²⁸Ne in the d5/2–s1/2–d3/2 shell model with pairing and quadrupole forces, spin 3

²⁸Ne is modelled as two protons and ten neutrons outside an inert ¹⁶O core, in the finite basis of the orbits 0d5/2, 1s1/2 and 0d3/2 at ε = 0, 0.9 and 5.1 MeV. They interact only through isovector pairing of time-reversed states, with G = 0.8 MeV (so that a J = 0 pair in one orbit gains (j + ½)G), and the force −0.2 MeV·(r₁r₂/b²)² P₂(cos θ₁₂) between distinct nucleons, for oscillator orbitals of length b. Bound E, the lowest of the 129 levels with spin I = 3.

After allowing for any numerical error, bounds are rounded outwards (lower ones down, upper ones up). Gaps come from the printed numbers.

Diagonal elements of the interaction V, in MeV:
d5/2–d5/2, J = 0…5: −2.96, −0.37, −0.06, 0.23, 0.28, −0.20
d5/2–s1/2, J = 2, 3: 0.08, −0.40 (T = 0) and −0.08, 0.40 (T = 1)
d5/2–d3/2, J = 1…4: −0.43, 0.15, 0.22, −0.20 (T = 0) and −0.35, −0.04, 0.40, −0.08 (T = 1)
s1/2–s1/2, J = 0, 1: −0.80, 0
s1/2–d3/2, J = 1, 2: −0.40, −0.08 (T = 0) and 0.40, 0.08 (T = 1)
d3/2–d3/2, J = 0…3: −2.09, −0.10, 0.29, −0.10
Between J = 0 pairs in d5/2, s1/2, d3/2, V ≈ [−2.96, −2.08, −2.13; −2.08, −0.80, −1.70; −2.13, −1.70, −2.09].

Average over all determinants of protons (d5/2)², neutrons (d5/2)⁶ (s1/2)² (d3/2)². Pair counts times means of the unrounded V, isospin 0 then 1, are 7·(−0.080) + 21·(−0.048) for d5/2–d5/2, 2·(−0.200) + 14·0.200 for d5/2–s1/2, 2·(−0.035) + 14·0.035 for d5/2–d3/2, 1·(−0.800) for s1/2–s1/2, 4·0.200 for s1/2–d3/2 and 1·(−0.103) for d3/2–d3/2. With Σε = 12, this centroid, taken without regard to spin, is 13.15.

H is the sum over 66 pairs of V + (ε₁ + ε₂)/11, whose lowest eigenvalues, with their (J, T), are at least −5.767 (0, 1), −1.056 (1, 0), −0.820 (3, 0) and −0.698 (2, 1). So E ≥ 66·(−5.767) ≥ −380.63. By Yang's bound one pair state holds at most 12·14/(2·24) = 7/2 pairs, so filling the multiplets gives E ≥ (21/2)·(−5.767) + (21/2)·(−1.056) + (49/2)·(−0.820) + (41/2)·(−0.698) ≥ −106.05.

Minimizing ⟨H⟩ over two-body density matrices that obey necessary conditions gives a lower bound. Coupled to good angular momentum, the matrix has 63 entries, with ⟨I²⟩ = 12 (which fixes the spin only on average) and ⟨T²⟩ ≥ 20. D, Q and G require ⟨O†O⟩ ≥ 0 for O = aa, a†a† and a†a, and T1 and T2 require ⟨O†O + OO†⟩ ≥ 0 for a†a†a† and a†a†a, in blocks labelled by the rank and isospin of O. Where a row's optimum clearly violates a block not yet imposed, one is named. The last row gives up isospin averaging, to fix exactly Z = 2 valence protons.
conditions | blocks, largest size | E ≥ | gap | violated eigenvalue | time
D | 10, 5 | −207.56 | 10719% | G(1, 0): −9.5 | 30 ms
DQ | 20, 5 | −198.80 | 10290% | G(1, 0): −5.0 | 50 ms
DG | 22, 8 | −2.38 | 661% | Q(3, 0): −0.19 | 80 ms
DQG | 32, 8 | −0.24 | 556% | T2(3/2, 1/2): −0.25 | 0.1 s
+T1 | 45, 22 | 3.17 | 389% | T2(5/2, 1/2): −0.080 | 0.2 s
+T2 | 60, 66 | 5.22 | 289% | – | 1 s
+sharp Z | 64, 130 | 7.33 | 185% | – | 15 s
From above, diagonalization (354 states, 0.1 s) gives 11.11. So 7.33 ≤ E ≤ 11.11 MeV, with the lower bound from the +sharp Z row, whose own certificate isn't printed. Gaps to that upper bound are shares of 2.04 MeV, the trial state's gain below the centroid.

In the trial state, the DQG certificate's squares make up its gap of 11.35 MeV (G 73%, D 19%, Q 8%). Of its 12 G blocks, these matter most. Listed, from unrounded values, are the lowest eigenvalue at the DQ optimum, the MeV lost if the block is dropped, its squares' value in the trial state, and the main transitions in its leading square (where that is well determined).
block | eigenvalue | loss | value | transitions
(3, 0) | −2.86 | 12 | 2.72 | 30% s1/2→d5/2, 27% d5/2→s1/2, 25% d5/2→d5/2
(1, 0) | −5.00 | 10 | 1.11 | 83% d3/2→d5/2, 9% d3/2→d3/2
(2, 0) | −3.75 | 6.4 | 1.42 | 63% d3/2→d5/2, 15% d5/2→d5/2, 6% d3/2→s1/2
(4, 0) | −2.11 | 1.6 | 0.45 | 73% d3/2→d5/2, 27% d5/2→d3/2
(5, 0) | −1.55 | 1.2 | 0.82 | 100% d5/2→d5/2
(0, 0) | 2.29 | 0.34 | 0.17 | –
(1, 1) | −1.66 | 0.29 | 1.58 | 36% s1/2→s1/2, 34% d3/2→d5/2, 15% d5/2→d3/2

The orbits' occupations (uncertified), and the number of pairs in the fullest J = 0 isotriplet:
optimum | d5/2 | s1/2 | d3/2 | pairs
DQ | 6.00 | 2.00 | 4.00 | 36.40
DQG | 6.44 | 2.07 | 3.49 | 2.76
+T1 | 7.10 | 2.15 | 2.75 | 2.58
+T2 | 7.28 | 2.25 | 2.47 | 2.19
diagonalization | 6.93 | 2.81 | 2.25 | 1.53

With ⟨H⟩ ≤ 11.11 added, the last rung proves that the lowest state has, on average, 5.69 to 8.01 nucleons in d5/2, 0.84 to 3.59 in s1/2 and 1.99 to 3.91 in d3/2.